How much charge puts AlH¹³⁺'s 5gγ level at −3.125?

An electron in ℝ³ has H = −½Δ − λ(13/r_A + 1/r_B) in atomic units, with A and B fixed 0.4 apart. 5gγ is the lowest level with axial angular momentum 4. We enclose the coupling λ at which its energy is −3.125.

Bounds are rounded outwards (lower ones down, upper ones up), and the denominator ⟨P·WP⟩ is rounded down. Gaps come from the printed bounds.

Put ξ = (r_A+r_B)/0.4, η = (r_B−r_A)/0.4 and ψ = (x+iy)⁴e^(−0.5ξ)P(ξ,η), with AB along z. Times 2r_Ar_B, the equation becomes LP = λWP, with W = 5.6ξ + 4.8η ≥ 0.8 and
LP = −(ξ²−1)(P_ξξ − P_ξ) − 10ξ(P_ξ − 0.5P) − (1−η²)(P_ηη − 0.25P) + 10ηP_η.
L is symmetric for the weight [(ξ²−1)(1−η²)]⁴e^(−ξ), under which ξ and η are independent, with ⟨ξ⟩ = 2431/266, ⟨ξ²⟩ = 12288/133, ⟨η²⟩ = 1/11, ⟨η⁴⟩ = 3/143, ⟨η⁶⟩ = 1/143 and ⟨η⁸⟩ = 7/2431.

λ is the lowest eigenvalue of this problem, and Temple's bound needs a floor ρ under the second. The values of 1/λ are the eigenvalues of the attraction relative to −½Δ + 3.125. For one charge Z they are (2/5)Z times 1/5 (once), 1/6, 1/7, …, from hydrogen's levels at m = 4. By Weyl's inequality, the sum's second is at most A's second plus B's first. So 1/λ₂ ≤ (26/5)(1/6) + (2/5)(1/5), and ρ = 75/71 will do. Adding the two top ones already gives λ ≥ 25/28.

L acts as
L(1) = 0.25 + 5ξ − 0.25η²,
L(η) = 10.25η + 5ξη − 0.25η³,
L(η²) = −2 + 22.25η² + 5ξη² − 0.25η⁴,
so P = 9 + 4η + η² has LP = 0.25 + 45ξ + 41η + 20ξη + 20η² + 5ξη² − η³ − 0.25η⁴ and WP = 50.4ξ + 43.2η + 22.4ξη + 19.2η² + 5.6ξη² + 4.8η³.
Then ⟨P·LP⟩/⟨P·WP⟩ ≈ 3877.366/4336.981, the mean, is between 0.89402 and 0.89403, so λ ≤ 0.89403. The residual f = LP − 0.89WP is
0.25 + 0.144ξ + 2.552η + 0.064ξη + 2.912η² + 0.016ξη² − 5.272η³ − 0.25η⁴.
Averaged over η, f² is about 0.582 + 0.165ξ + 0.0215ξ², and its exact coefficients give ⟨f²⟩ ≤ 4.08. The variance is at most ⟨f²/W⟩/⟨P·WP⟩, and W ≥ 0.8 puts that under 4.08/(0.8×4336.981) ≤ 0.00118. Temple's bound, mean − variance/(ρ − mean), is λ ≥ 0.89402 − 0.00118/(75/71 − 0.89403) ≥ 0.8867, still short of 25/28.

Goerisch's device recovers what W ≥ 0.8 wastes: for any polynomial w, ⟨f²/W⟩ ≤ 2⟨fw⟩ − ⟨Ww²⟩ + ⟨(f−Ww)²⟩/0.8. From 5.10 at w = 0, the best w of degrees (0,1) in ξ and η gives 0.316 (λ ≥ 0.89357), (1,2) gives 0.166 (λ ≥ 0.89378), (1,4) gives 0.0862 (λ ≥ 0.89389), (2,6) gives 0.0783 (λ ≥ 0.89390) and (4,8) gives 0.0762 (λ ≥ 0.89391).

At w = 0, dropping any term but the 9 from 9 + 4η + η² leaves [0.614, 0.898] without 4η and [0.877, 0.895] without η².

Lehmann's method maximizes Temple's bound over all P of given degrees in ξ and η, still with ρ = 75/71. The small w has the same degrees as P, and the large w, which the gap refers to, one more in ξ and two more in η. Each row raises whichever degree turns out to help more.
degrees | λ ≥ (small w) | λ ≥ (large w) | λ ≤ | gap/λ | time
(0,0) | 0.6378 | 0.8882 | 0.8973 | 1.0% | 1 ms
(0,1) | 0.88802 | 0.89380 | 0.89407 | 0.030% | 2 ms
(0,2) | 0.893896 | 0.894008 | 0.894022 | 0.0016% | 3 ms
(1,2) | 0.8939840 | 0.8940165 | 0.8940204 | 0.00044% | 9 ms
(2,2) | 0.8939920 | 0.8940182 | 0.8940203 | 0.00023% | 20 ms
(2,3) | 0.89401780 | 0.89401940 | 0.89402000 | 6.7×10⁻⁵% | 30 ms
(3,3) | 0.89401919 | 0.89401978 | 0.89401999 | 2.3×10⁻⁵% | 50 ms
(4,3) | 0.894019561 | 0.894019908 | 0.894019985 | 8.6×10⁻⁶% | 80 ms

By scaling, charges 13 and 1 at the distance 0.4λ have the energy (−3.125)/λ². By the virial theorem, distance times energy falls as they part, so AlH¹³⁺ at 0.4 has 5gγ below (−3.125)/0.89402 ≤ −3.495.